Cutting a C₁₃H₁₃ anion with one hexagon into fragments: lower bounds in the Hubbard model

The neutral parent is C₁₃H₁₃, with the SMILES [CH2]C1=C(C=C)C=C(C=C)C(=C)C1=C. Its 13 carbons, numbered in that order, have one π orbital each, and the 13 bonds are 1–2–3–4–5, 6–7–8–9, 10–11, 12–13, 2–12, 3–6, 7–10 and 10–12. The Hamiltonian is H = −t Σ hᵢⱼ + U Σ nᵢ↑nᵢ↓, where hᵢⱼ = Σσ (c†ᵢσ cⱼσ + h.c.) hops along a bond. Here t = 1 and U = 4, so energies are in units of t.

We bound E₀, the lowest energy of this finite lattice model with 14 π electrons, using interacting pieces of at most six atoms.

Bounds are rounded outwards (lower ones down, upper ones up). Gaps and percentages come from the printed numbers.

From above, the best determinant found, which breaks spin symmetry with |n↑ − n↓| up to 0.88, gives −2.825 and a matrix-product state of bond dimension 200 gives E₀ ≤ −4.613, with a hopping energy of −12.8. For a lower bound, put xᵢ = nᵢ − 1 and qᵢ = xᵢ²/2. Since Σxᵢ = 1, the on-site terms equal 4Σqᵢ + 2, and any multiple μ(Σxᵢ − 1) can be subtracted. If H is cut into pieces, E₀ is at least the sum of their lowest eigenvalues, each taken over all electron numbers N and spins S (Anderson's bound).

Start with the hexagons with linking pieces. A linking piece is a bond that those rings miss, with its neighbours if that makes at most six. Each term is shared equally among those of the six pieces that contain it. Here μ = 1.2, which leaves a constant of 3.2. Like pieces share a row.

piece | how many | N, S | energy ≥
−h₁₂ − (1/3)(h₂₃ + h₂,₁₂) + 4q₁ + q₂ + q₁₂ + (4/3)q₃ − 1.2x₁ − 0.3(x₂ + x₁₂) − 0.4x₃ | 2 | 4, 1 | −1.312
−(1/3)h₂₃ − (h₃₄ + h₄₅) − 0.5h₃₆ + q₂ + (4/3)(q₃ + q₆) + 4(q₄ + q₅) − 0.3x₂ − 0.4(x₃ + x₆) − 1.2(x₄ + x₅) | 2 | 6, 0 | −2.006
−(1/3)(h₂₃ + h₂,₁₂ + h₇,₁₀ + h₁₀,₁₂) − 0.5(h₃₆ + h₆₇) + q₂ + q₁₀ + q₁₂ + (4/3)(q₃ + q₆ + q₇) − 0.3(x₂ + x₁₀ + x₁₂) − 0.4(x₃ + x₆ + x₇) | 1 | 6, 0 | −1.735
−(1/3)(h₂,₁₂ + h₁₀,₁₂) − h₁₂,₁₃ + q₂ + q₁₀ + q₁₂ + 4q₁₃ − 0.3(x₂ + x₁₀ + x₁₂) − 1.2x₁₃ | 1 | 4, 1 | −1.321

So E₀ ≥ 3.2 − 2×1.312 − 2×2.006 − 1.735 − 1.321 = −6.492. The pieces' ground states disagree: ⟨h₂,₁₂⟩ is 0.52 in {1, 2, 3, 12} but 1.20 in {2, 3, 6, 7, 10, 12} (the symmetry-averaged trial state has 0.68), and ⟨q₃⟩ is 0.021 in {1, 2, 3, 12} but 0.213 in {2, 3, 4, 5, 6} (the trial state has 0.166). Moving a little of a term to the piece where it contributes the higher energy raises the sum.

The next table tunes the shares, then adds a free-electron piece that spans the whole graph (its minimum is −Σ|one-electron levels|), and then lets overlapping pieces trade terms Sᵢ·Sⱼ, xᵢxⱼ and longer hops that cancel in the sum. Each entry has its own tuned μ. A piece that lies inside a larger one is dropped.

pieces | how many | atoms in each | equal | tuned | free piece | trades | gap/hopping energy | seconds
bonds | 13 | 2 | −12.756 | −12.595 | −8.678 | −8.678 | 32% | 1.3
stars (an atom and its neighbours) | 8 | 3–4 | −6.542 | −5.727 | −5.727 | −5.692 | 8.4% | 2.0
connected triples | 18 | 3 | −8.192 | −7.282 | −6.942 | −6.862 | 18% | 3.2
hexagons with linking pieces | 6 | 4–6 | −6.468 | −5.485 | −5.485 | −5.330 | 5.6% | 11
connected sets of four | 29 | 4 | −8.006 | −5.688 | −5.688 | −5.543 | 7.3% | 13
bonds with all their neighbours | 8 | 5–6 | −6.488 | −5.305 | −5.305 | −5.093 | 3.8% | 18

For the bonds with all their neighbours, the three steps remove 63%, 0% and 11% of the equal shares' gap.

Here is a whole certificate on the bonds with all their neighbours, with the shares from the column “tuned” rounded. Here μ = 1.04, which leaves a constant of 3.04. Copies are images under the symmetry (1↔11, 2↔10, 3↔7, 4↔8, 5↔9). A piece's slack is its mean in the symmetry-averaged trial state less its bound.

piece | copies | N, S | energy ≥ | slack
−0.17h₁₂ − 0.15h₂₃ − 0.08h₂,₁₂ − 0.04h₃₄ − 0.07h₃₆ + 0.68q₁ + 0.59q₂ + 0.36q₃ + 0.04(q₄ + q₁₂) + 0.11q₆ − 0.17x₁ − 0.15x₂ − 0.1x₃ − 0.01(x₄ + x₁₂) − 0.04x₆ | 2 | 7, 1/2 | −0.329 | 0.035
−0.83h₁₂ − 0.44h₂₃ − 0.71h₂,₁₂ − 0.21h₁₀,₁₂ − 0.5h₁₂,₁₃ + 3.32q₁ + 2.86q₂ + 0.35q₃ + 0.12q₁₀ + 1.96q₁₂ + 2q₁₃ − 0.87x₁ − 0.78x₂ − 0.1x₃ − 0.03x₁₀ − 0.51x₁₂ − 0.52x₁₃ | 2 | 6, 0 | −1.660 | 0.104
−0.27h₂₃ − 0.83h₃₄ − 0.43h₃₆ − h₄₅ + 0.3q₂ + 2.15q₃ + 3.81q₄ + 4q₅ + 0.75q₆ − 0.05x₂ − 0.52x₃ − 1.01x₄ − 1.04x₅ − 0.22x₆ | 2 | 6, 0 | −1.667 | 0.128
−0.14h₂₃ − 0.13h₃₄ − 0.34h₃₆ − 0.16h₆₇ + 0.13q₂ + 0.97q₃ + 0.15q₄ + 1.14q₆ + 0.17q₇ − 0.03x₂ − 0.24x₃ − 0.02x₄ − 0.26x₆ − 0.08x₇ | 2 | 6, 0 | −0.523 | 0.085

So E₀ ≥ 3.04 − 2×0.329 − 2×1.660 − 2×1.667 − 2×0.523 = −5.318. The slacks of all copies add up to 0.704, which is this certificate's gap up to rounding, and 36% of that lies in the piece on {2, 3, 4, 5, 6} and its image. The best entry in the table of all the cuts gives −5.093 ≤ E₀ ≤ −4.613.